Contact forces on a line: energy bounds for AAAABC with masses 2 : 1 : 2

Particles on a continuous line, at zero total momentum, have H = Σpᵢ²/2mᵢ − Σgᵢⱼ δ(xᵢ − xⱼ), with ħ = 1, masses m_A = 2, m_B = 1 and m_C = 2, and couplings g_AA = 0, g_AB = 1, g_AC = 4 and g_BC = 2. Like particles are bosons. Bound the bottom E of the spectrum of AAAABC, and test its stability.

Bounds given as decimals are rounded outwards (lower ones down, upper ones up), and decimal values of ε down. Percentages come from the printed numbers.

Pairs. If the kinetic energy is shared out as Σaᵢⱼpᵢⱼ², with pᵢⱼ conjugate to xᵢ − xⱼ, each attractive pair contributes at least −g²/4a. With μ the reduced mass, the naive a = 1/(10μ) drops the pairs' overall motion, and Hall and Post's a = (mᵢ + mⱼ)/(2μΣm) does not. Their optimized version also mixes spectators' momenta into each pᵢⱼ (particles are numbered alphabetically). Percentages are gaps to the best upper bound, relative to its size.
The attractive pairs AB, AC and BC get a = (3/20, 1/10, 3/20) and E ≥ 4 × (−5/3) + 4 × (−40) − 20/3 = −520/3 (294%), or a = (9/44, 2/11, 9/44) and E ≥ 4 × (−11/9) + 4 × (−22) − 44/9 = −880/9 (123%). With p₁₅ = (p₁ − p₅)/2 + (51/302)(p₂ + p₃ + p₄) + (61/302)p₆, p₁₆ = (p₁ − p₆)/2 − (17/66)(p₂ + p₃ + p₄) − (2/11)p₅ and p₅₆ = (p₅ − p₆)/2 − (85/254)(p₁ + p₂ + p₃ + p₄), the shares can be a = (0.1507, 0.4064, 0.2882), rounded down, and E ≥ −49.48 (13%).

Orderings. Cut space into the orderings of the particles, and split each contact's g into shares y and y′ for the two orderings that meet there. In one ordering, give the particles numbers u that step up by y from left to right. Completing the squares |∂ᵢΨ + 2mᵢuᵢΨ|², with Σmu shifted to 0, absorbs those shares and leaves the energy ε = −2[Σmu² − (Σmu)²/Σm], so E ≥ min ε. One choice is y = g/2. Another is Barta's, 2mᵢuᵢ = −∂ᵢ ln ψ for ψ = exp(−Σκᵢⱼ|xᵢ − xⱼ|) with κ = μg, and then ε is ψ's local energy. Mirror images are counted together.
Here κ = 0 (AA), 2/3 (AB), 4 (AC) and 4/3 (BC).
ordering | ε for y = g/2 | 2mu from ψ | its ε
AAAABC | −80/11 | −14/3, −14/3, −14/3, −14/3, 4/3, 52/3 | −880/9
AAAACB | −276/11 | −14/3, −14/3, −14/3, −14/3, 44/3, 4 | −752/9
AAABAC | −301/11 | −14/3, −14/3, −14/3, 0, −10/3, 52/3 | −848/9
AAABCA | −423/11 | −14/3, −14/3, −14/3, 0, 28/3, 14/3 | −392/9
AAACAB | −71 | −14/3, −14/3, −14/3, 20/3, 10/3, 4 | −344/9
AAACBA | −521/11 | −14/3, −14/3, −14/3, 20/3, 8/3, 14/3 | −328/9
AABAAC | −269/11 | −14/3, −14/3, −4/3, −10/3, −10/3, 52/3 | −832/9
AABACA | −861/11 | −14/3, −14/3, −4/3, −10/3, 28/3, 14/3 | −376/9
AABCAA | −570/11 | −14/3, −14/3, −4/3, 4/3, 14/3, 14/3 | −208/9
AACAAB | −829/11 | −14/3, −14/3, −4/3, 10/3, 10/3, 4 | −224/9
AACABA | −1021/11 | −14/3, −14/3, −4/3, 10/3, 8/3, 14/3 | −208/9
ABAAAC | −221/11 | −14/3, −8/3, −10/3, −10/3, −10/3, 52/3 | −832/9
ABAACA | −749/11 | −14/3, −8/3, −10/3, −10/3, 28/3, 14/3 | −376/9
ACAAAB | −621/11 | −14/3, −28/3, 10/3, 10/3, 10/3, 4 | −392/9
BAAAAC | −157/11 | −4, −10/3, −10/3, −10/3, −10/3, 52/3 | −848/9
Halving is limited by AACABA, where u = (0, 0, 2, 4, 9/2, 5) and E ≥ −2[441/4 − (53/2)²/11] = −1021/11 (111%). Barta's choice is limited by AAAABC, and gives E ≥ −880/9 (123%).

Best shares. Maximizing min ε, with y + y′ ≥ g at each contact, is a convex problem, whose solution is rounded here. The last column compares its multipliers with the orderings' probabilities in the best one-term trial state, each rounded so that they add up to 1.
ordering | y | ε | probability
AAAABC | 0, 0, 0, 1.21, 2.57 | −46.10 | 0.029 / 0.019
AAAACB | 0, 0, 0, 3.43, −0.57 | −46.25 | 0.087 / 0.065
AAABAC | 0, 0, 0.78, −0.21, 3.33 | −46.18 | 0.034 / 0.022
AAABCA | 0, 0, 0.85, 1.88, 0.67 | −46.25 | 0.046 / 0.050
AAACAB | 0, 0, 2.38, 0.57, 0.61 | −46.05 | 0.109 / 0.118
AAACBA | 0, 0, 2.67, 0.12, 0.39 | −46.36 | 0.067 / 0.079
AABAAC | 0, 0.41, 0.22, 0, 3.39 | −46.28 | 0.039 / 0.025
AABACA | 0, 0.45, 0.15, 2.28, 0.61 | −46.10 | 0.054 / 0.058
AABCAA | 0, 0.61, 1, 1.72, 0 | −46.35 | 0.058 / 0.074
AACAAB | 0, 1.38, 1.62, 0, 0.84 | −46.21 | 0.115 / 0.138
AACABA | 0, 1.57, 1.33, 0.39, 0.16 | −46.23 | 0.072 / 0.092
ABAAAC | 0.07, 0.59, 0, 0, 3.48 | −46.25 | 0.048 / 0.032
ABAACA | 0.08, 0.55, 0, 2.43, 0.52 | −46.06 | 0.067 / 0.073
ACAAAB | 0.41, 2.62, 0, 0, 0.92 | −46.29 | 0.104 / 0.108
BAAAAC | 0.93, 0, 0, 0, 3.59 | −46.18 | 0.071 / 0.047
So E ≥ −46.36, and with six decimals in y, E ≥ −46.21 (5.2%, 0.1 s).

Upper bounds. The state exp(−Σ c × gap between neighbours) is continuous if each rate c depends only on the two groups that the gap separates, and an ordering then has weight Π1/c, as does its mirror image.
Barta's ψ has c = 14/3 (A|AAABC), 4 (B|AAAAC), 52/3 (C|AAAAB), 28/3 (AA|AABC), 22/3 (AB|AAAC), 14 (AC|AAAB), 56/3 (BC|AAAA), 14 (AAA|ABC) and 32/3 (AAB|AAC), and the weighted mean of its ε gives E ≤ −41.00. Rates (6.1, 4.1, 14, 11, 8.8, 14, 16, 14, 12) give −43.44, and a sum of six such terms gives −43.94 (11 s).

Result. The same method bounds the fragments, whose energies are the break-up thresholds. For the whole cluster, −46.21 ≤ E ≤ −43.94. The thresholds obey E(AAAAC) ≥ −37.35, E(AAABC) ≥ −33.69, E(AAAC) + E(AB) ≥ −27.34 and E(AABC) + E(AA) ≥ −21.85, and the rest are no lower than the last, so AAAABC is stable by at least 6.5.